Building a superpotential for a spiked oscillator in four dimensions, one function at a time

In the continuum in four dimensions, H = −∇² + V(r) (ħ = 1, mass ½), with V(r) = r² + 100/r⁴. Bound the lowest level E with ℓ = 0 and with ℓ = 2 by factorizing H. Errors are relative to the kinetic energy.

Bounds are rounded outwards (lower ones down, upper ones up). Errors come from the printed numbers, unless stated otherwise; those marked "under" are worst cases, rounded up.

For ℓ = 0 and any φ(r), let A = d/dr − 3/(2r) + φ. On reduced radial functions H = A†A + L, where L = V + φ′ + 3φ/r − φ², so E ≥ inf L (Barta), as A†A ≥ 0. If the solution of Au = 0 has a finite norm and energy, it gives the upper bound ⟨L⟩. Maximizing inf L is a convex problem. Of 34 candidate terms, each step adds the one that does best and can be rounded and proved in interval arithmetic, with near ties going to the shorter formula. A few of the others, picked by rank, are compared with it, using unrounded and uncertified optima. The tables give each step's bounds, L at a few radii, and the time to round and prove the lower bound. Errors are measured from the middle of the node count's interval.

1. Alone, r leaves an error of 142%. Using r/√(100 + r²) instead would make it about the same, and using r/(100 + r²) instead would make it about the same. With φ = 0.3r, L = 100/r⁴ + 1.2 + 0.91r² ≥ 9.43, tightest at r ≈ 2.5.
2. Adding 1/r² removes 90% of the error. That gain would be 90% as large with r e^(−2r), 77% with 1/(0.5 + r) and 20% with √r. With φ = 0.81r − 9.8/r², L = 3.96/r⁴ − 9.8/r³ + 15.876/r + 3.24 + 0.3439r² ≥ 11.19, tightest at r ≈ 2.6. Here u = r^(3/2) exp(−9.8/r − 0.405r²).
3. Adding r e^(−0.5r) removes 99.7% of the error. That gain would be 99% as large with r/(4 + r²), 89% with r e^(−0.25r²) and 48% with √r. With φ = 0.9601r − 9.6786/r² − 0.57882r e^(−0.5r), L = 6.32470204/r⁴ − 9.6786/r³ + 18.58484772/r + 3.8404 + 0.07820799r² − 11.204334504e^(−0.5r)/r − 2.31528e^(−0.5r) + 0.28941r e^(−0.5r) + 1.111450164r²e^(−0.5r) − 0.3350325924r²e^(−r) ≥ 11.38386, tightest at r ≈ 1.5, 2.5 and 3.8.
4. Adding e^(−2r) removes 77% of the error. That gain would be 97% as large with r/(4 + r²). With φ = 0.9586r − 9.756/r² − 0.56114r e^(−0.5r) + 0.4974e^(−2r), φ′ = 0.9586 + 19.512/r³ + 0.28057(r − 2)e^(−0.5r) − 0.9948e^(−2r) and L ≥ 11.38427, tightest at r ≈ 1.7, 2.4 and 3.3.
5. Adding r/√(4 + r²) removes 79% of the error. That gain would be 80% as large with r/(25 + r²). With φ = 0.9923r − 9.923/r² − 0.3779r e^(−0.5r) + 1.3507e^(−2r) − 0.249112r/√(4 + r²), φ′ = 0.9923 + 19.846/r³ + 0.18895(r − 2)e^(−0.5r) − 2.7014e^(−2r) − 0.996448/(4 + r²)^(3/2) and L ≥ 11.384365, tightest at r ≈ 1.8, 2.5 and 3.4.

A validated node count gives 11.38439093 < E < 11.38439094, with a kinetic energy near 1.38.
step | lower | error | upper | error | L(2) | L(2.2) | L(2.6) | L(3.1) | L(4) | time
1 | 9.43 | 142% | ∞ | – | 11.09 | 9.87 | 9.54 | 11.03 | 16.15 | 8 ms
2 | 11.19 | 14% | 11.3922 | 0.57% | 11.58 | 11.37 | 11.20 | 11.38 | 12.57 | 40 ms
3 | 11.38386 | 0.038% | 11.384390964 | under 3×10⁻⁶% | 11.38555 | 11.38457 | 11.38391 | 11.38456 | 11.38418 | 0.1 s
4 | 11.38427 | 0.0088% | 11.384390981 | 3.3×10⁻⁶% | 11.38440 | 11.38434 | 11.38429 | 11.38431 | 11.38797 | 0.2 s
5 | 11.384365 | 0.0019% | 11.384390935 | under 4×10⁻⁷% | 11.384389 | 11.384388 | 11.384367 | 11.384382 | 11.385122 | 0.3 s

Refitting without one term multiplies the final unrounded error by 110 (r), 230 (1/r²), 2500 (r e^(−0.5r)), 6.8 (e^(−2r)) and 4.6 (r/√(4 + r²)). At step 4 the dual optimum (uncertified), the lowest-energy distribution that these terms can't rule out, puts probabilities 0.084, 0.614 and 0.302 at r ≈ 1.76, 2.44 and 3.26. Its ⟨r⟩ ≈ 2.63 and ⟨V⟩ ≈ 10.0 compare with the true 2.63 and 10.0.

For ℓ = 2, L = V + φ′ + 7φ/r − φ².

1. Alone, r leaves an error of 52%. Using r/√(100 + r²) instead would make it about the same, and using r/(100 + r²) instead would make it about the same. With φ = 0.6r, L = 100/r⁴ + 4.8 + 0.64r² ≥ 11.31, tightest at r ≈ 2.6. Here u = r^(7/2) exp(−0.3r²).
2. Adding 1/r² removes 98% of the error. That gain would be 83% as large with r e^(−2r). With φ = 0.93r − 8.086/r², L = 34.616604/r⁴ − 40.43/r³ + 15.03996/r + 7.44 + 0.1351r² ≥ 12.591, tightest at r ≈ 1.7 and 2.8. Here u = r^(7/2) exp(−8.086/r − 0.465r²).
3. Adding r e^(−2r) removes 85% of the error. That gain would be 98% as large with r e^(−0.04r²). With φ = 21r/22 − 8.93/r² + 4.54r e^(−2r), L = 20.2551/r⁴ − 44.65/r³ + 18753/(1100r) + 84/11 + 43r²/484 + 81.0844e^(−2r)/r + 36.32e^(−2r) − 9.08r e^(−2r) − 4767r²e^(−2r)/550 − 20.6116r²e^(−4r) ≥ 12.6099, tightest at r ≈ 2.2 and 3.1.

A validated node count gives 12.6131750 < E < 12.6131751, with a kinetic energy near 2.53.
step | lower | error | upper | error | L(2) | L(2.2) | L(2.7) | L(3.2) | L(4) | time
1 | 11.31 | 52% | 15.07 | 97% | 13.61 | 12.17 | 11.35 | 12.31 | 15.43 | 8 ms
2 | 12.591 | 0.88% | 12.61347 | 0.012% | 12.610 | 12.611 | 12.593 | 12.620 | 12.865 | 50 ms
3 | 12.6099 | 0.13% | 12.613186 | 0.00043% | 12.6130 | 12.6100 | 12.6114 | 12.6104 | 12.6616 | 0.1 s

At step 3 the dual optimum (uncertified), the lowest-energy distribution that these terms can't rule out, puts probabilities 0.42 and 0.58 at r ≈ 2.17 and 3.11. Its ⟨r⟩ ≈ 2.72 and ⟨V⟩ ≈ 10.1 compare with the true 2.71 and 10.1.

These factorizations alone put the excitation energy between 1.2255 and 1.2289.